Bounds on ground-state correlations in the Kondo–Hubbard model on the chain at n = 2/5

Spin-½ electrons move on an infinite one-dimensional lattice. Each site i also has a localized spin ½, labelled i′. The bonds are j–(j+1). Each site has two bonds.

  H = −Σ_bonds t T_ij + Σ_sites [U d_i + J_K S_i·S_i′],

with T_ij = Σ_σ (c†_iσ c_jσ + h.c.), n_i = n_i↑ + n_i↓, d_i = n_i↑ n_i↓ and S_i the spin at i. Here t = 1, U = 4 and J_K = 0.5. There are n = 2/5 electrons per site, and e is the ground-state energy per site. What can be proved about ⟨S_0·S_0′⟩ and ⟨d_0⟩ and about other local means, in any ground state averaged over the translations and point symmetries of H?

Bounds and proved ranges are rounded outwards (lower ends down, upper ends up), and a tiny safety margin can shift even round values. Percentages and ratios come from the printed numbers.

Averaging also over spin rotations changes none of the means bounded here. The state's expectation values (moments) have the given density, and obey four more kinds of constraint. Minimizing and maximizing a mean over all symmetric moments that do so is a semidefinite program, whose dual certifies the range.

Positivity: ⟨O†O⟩ ≥ 0 for every O on one bond, and for all linear combinations of the following. Operators are taken from windows: those of radius 0 to 3, counted in bonds, around the site 0 hold 1, 3, 5 and 7 sites. The largest supplies c_i; {b_i, S_i′ c_i}. That of radius 2 supplies S_i; {n_i, n_i², S_i S_i′}; c_i c_i; c†_i c_j; c_i c_j; ñ_i c_j; S_i c_j; c†_i c_j c_j; S_i S_j; c†_i c_j c_k; ñ_i c_l. Here a pair i, j is a bond; a triple i, j, k is any three connected sites; l is two bonds from i; ñ_i = n_i − 1; b_iσ = (2n_i,−σ − 1)c_iσ. Adjoints and all spin components are included, and an index may be primed. These involve 721 moments and give e ≥ −0.7528.

Energy: a ground state lies below every trial state. Uncorrelated sites, filled at random so as to minimize just the on-site terms, have energy −0.15. A Fermi sea among frozen local spins (a net spin of 0.30 per site) gives e ≤ −0.6554. Matrix-product states of bond dimension 16, 40 and 100 give e ≤ −0.7135, −0.7151 and −0.7156. So the moments' energy is held below −0.7156.

Stationarity: ⟨[H, O]⟩ = 0 for every number-conserving O. A search among O of low degree gave 16 independent equations with no new moments, raising the bound to −0.7522.

Stability: the state is a ground state of H − μN for some chemical potential μ, so ⟨O†[H − μN, O]⟩ ≥ 0. This is imposed for linear combinations of one-site operators from the window of radius 2. Since μ is unknown, they have to conserve N. For Hermitian O it is the sum rule ⟨[O, [H, O]]⟩ ≥ 0, and with X_ij = Σ_σ (c†_iσ c_jσ + h.c.) n_i,−σ:
  O = n_0 gives 2⟨T_01⟩ ≥ 0;
  O = d_0 gives 2⟨X_01⟩ ≥ 0;
  O = Sᶻ_0 gives −(1/3)⟨S_0·S_0′⟩ + 0.5⟨T_01⟩ ≥ 0.

The table has the proved ranges as constraints are added, and then as some are weakened again.
constraints | ⟨S_0·S_0′⟩ | ⟨d_0⟩ | seconds
single bonds and energy | −0.293 to 0.101 | 0.0000 to 0.0382 | <0.1
positivity and energy | −0.255 to −0.053 | 0.0000 to 0.0184 | 3
+ stationarity | −0.234 to −0.056 | 0.0000 to 0.0119 | 3
+ stability | −0.234 to −0.056 | 0.0000 to 0.0119 | 4
all four, with the mean-field ceiling −0.6554 | −0.255 to −0.038 | 0.0000 to 0.0212 | 4
no energy ceiling | −0.294 to 0.001 | 0.0000 to 0.2001 | 3
no energy ceiling and no stability | −0.295 to 0.101 | 0.0000 to 0.2001 | 3
For ⟨S_0·S_0′⟩, stationarity narrows the range by 12%. With no ceiling it is 1.7 times as wide, and there stability cuts 26% of the range. For ⟨d_0⟩, stationarity narrows the range by 35%. With no ceiling it is 17 times as wide.

With all constraints, and P_ij = c†_i↑ c†_i↓ c_j↓ c_j↑ + h.c., the proved ranges are these, beside uncertified values.
mean | bonds apart | proved range | best trial state | mean field
⟨d_0⟩ | 0 | 0.0000 to 0.0119 | 0.0047 | 0.0000
⟨T_01⟩ | 1 | 0.602 to 0.721 | 0.647 | 0.605
⟨T_02⟩ | 2 | 0.179 to 0.582 | 0.351 | 0.187
⟨T_03⟩ | 3 | −0.204 to 0.437 | 0.109 | −0.125
⟨S_0·S_0′⟩ | 0 | −0.234 to −0.056 | −0.176 | −0.100
⟨S_0′·S_1′⟩ | 1 | −0.452 to 0.250 | 0.149 | 0.250
⟨S_0·S_1⟩ | 1 | −0.052 to 0.018 | −0.018 | 0.017
⟨S_0′·S_2′⟩ | 2 | −0.726 to 0.250 | −0.010 | 0.250
⟨S_0·S_2⟩ | 2 | −0.089 to 0.042 | −0.018 | 0.038
⟨S_0·S_3⟩ | 3 | −0.144 to 0.135 | −0.010 | 0.039
⟨S_0′·S_3′⟩ | 3 | −0.735 to 0.250 | −0.154 | 0.250
⟨n_0 n_1⟩ | 1 | 0.043 to 0.102 | 0.071 | 0.068
⟨n_0 n_2⟩ | 2 | 0.099 to 0.184 | 0.143 | 0.151
⟨n_0 n_3⟩ | 3 | 0.076 to 0.228 | 0.155 | 0.156
⟨P_01⟩ | 1 | −0.007 to 0.021 | 0.008 | 0.000
⟨P_02⟩ | 2 | −0.013 to 0.023 | 0.004 | 0.000

The sign of the spin correlation is antiferromagnetic for ⟨S_0·S_0′⟩, and left open for ⟨S_0′·S_1′⟩, ⟨S_0·S_1⟩, ⟨S_0′·S_2′⟩, ⟨S_0·S_2⟩, ⟨S_0·S_3⟩ and ⟨S_0′·S_3′⟩. The energy itself is known to 6.5% of the 0.5656 gained over the uncorrelated sites: −0.7522 ≤ e ≤ −0.7156.